Casimir bounds for Ni₅ as a cubane with a dangling site

All 5 sites are Ni²⁺ (s = 1). H = Σ J Sᵢ·Sⱼ over 7 bonds (model values, cm⁻¹):
J = 20 on 1–2, 1–3, 2–3, 4–5
J = 12 on 1–4, 2–4, 3–4
Bound E₀, the lowest of its 243 energies, by splitting H into solvable pieces.

Bounds are rounded outwards (lower ones down, upper ones up). Gaps come from the printed bounds.

If H is a sum of pieces, E₀ is at least the sum of their lowest eigenvalues. S(A) sums the spins on the sites A, so S(A)² = Σ s(s+1) + 2Σ Sᵢ·Sⱼ. Two such spins of sizes a and b, coupled to c (written a ⊗ b → c), have S(A)·S(B) = [c(c+1) − a(a+1) − b(b+1)]/2. Images are under the 6 symmetries generated by (2 3) and (1 2).

Minimizing each bond, E₀ ≥ −4×20×1×(1 + 1) − 3×12×1×(1 + 1) = −232. That would need S₄·S(1,2,3,5) = −4×2 = −8, below its minimum −5.

A star is a site with some of its neighbours. A linear program shares the couplings among stars:
  8 S₄·S(1,2,3,5) ≥ −8×1×(4 + 1) = −40
  10 S₁·S(2,3) ≥ −10×1×(2 + 1) = −30; likewise S₂·S(1,3) and S₃·S(1,2)
  4 S₄·S(1,5) ≥ −4×1×(2 + 1) = −12; likewise S₄·S(2,5) and S₄·S(3,5)
Pairs in several pieces get their full J: 2×10 = 20 on 1–2; 8 + 4 = 12 on 1–4; 8 + 3×4 = 20 on 4–5 (and pairs equivalent by symmetry). So E₀ ≥ −40 − 3×30 − 3×12 = −166. No weights do better: ⟨Sᵢ·Sⱼ⟩ = −1.5 on 1–2, 1–3, 2–3; −1 on 1–4, 2–4, 3–4; −2 on 4–5 obeys all such inequalities at this energy. But it makes S(1,2,3,4)² = 8 + 2×(−3×1.5 − 3×1) = −7, below its minimum 0.

Adding triangles and tetrahedra:
  6 S(1,2,3,4)² ≥ 0
  4 S(1,2,3)² ≥ 0
  20 S₄·S₅ ≥ −20×1×(1 + 1) = −40
Pairs in several pieces get their full J: 12 + 8 = 20 on 1–2. Subtract the squares' s(s+1) terms, 36×2 = 72. So E₀ ≥ −40 − 72 = −112. Bicliques such as S(1,2)·S(3,4) gain nothing.

S(A)², S(B)² and S(A)·S(B) commute, so mixed pieces are solvable too, bonded or not:
  12 S₄·S(1,2,3,5) + 3 S(1,2,3,5)² is least at 1 ⊗ 2 → 1: 12×(−3) + 3×6 = −18
  −6 S₅·S(1,2,3) + 7 S(1,2,3)² is least at 1 ⊗ 0 → 1: −6×0 + 7×0 = 0
  8 S₄·S₅ ≥ −8×1×(1 + 1) = −16
Pairs in several pieces get their full J: 14 + 6 = 20 on 1–2; 6 − 6 = 0 on 1–5; 12 + 8 = 20 on 4–5. Subtract the squares' s(s+1) terms, 33×2 = 66. So E₀ ≥ −18 − 16 − 66 = −100.

Any state's mean energy bounds E₀ from above. A collinear state with 2, 4 down frustrates 1–3, 2–4 and gives −3×20 − 2×12 + 12 + 20 = −52. In a coupled state Sᵢ acts as gᵢS(A) (projection theorem), with g = 1 at first. Joining A to B adds the energy K times the product S(A)·S(B), where K = Σ J gᵢgⱼ over the bonds between them:
  S₄ with S₅, 1 ⊗ 1 → 0: product (0 − 2 − 2)/2 = −2, K = 20, energy −40.
  S₁ with S₃, 1 ⊗ 1 → 1: product (2 − 2 − 2)/2 = −1, K = 20, energy −20; g scales by 1/2 and 1/2.
  S(1,3) with S₂, 1 ⊗ 1 → 0: product (0 − 2 − 2)/2 = −2, K = 2×20×(1/2) = 20, energy −40.
So E₀ ≤ −2×40 − 20 = −100, with S = 0.

method | certified E₀ | relative gap to −100.00
7 bonds | ≥ −232.00 | 132%
+ 23 stars | ≥ −166.00 | 66%
+ 5 triangles and tetrahedra | ≥ −112.00 | 12%
+ 3 bicliques | ≥ −112.00 | 12%
3 pieces as above | ≥ −100.00 | 0
SDP, ⟨O†O⟩ ≥ 0 for O linear in the spins (4 moments, <0.1 s) | ≥ −107.21 | 7.2%
SDP, O quadratic (20 moments, <0.1 s) | ≥ −100.0001 | <0.001%
collinear | ≤ −52.00 | 48%
coupled | ≤ −100.00 | 0

The bounds meet: E₀ = −100 cm⁻¹ exactly, and the coupled state minimizes every piece of the last split at once.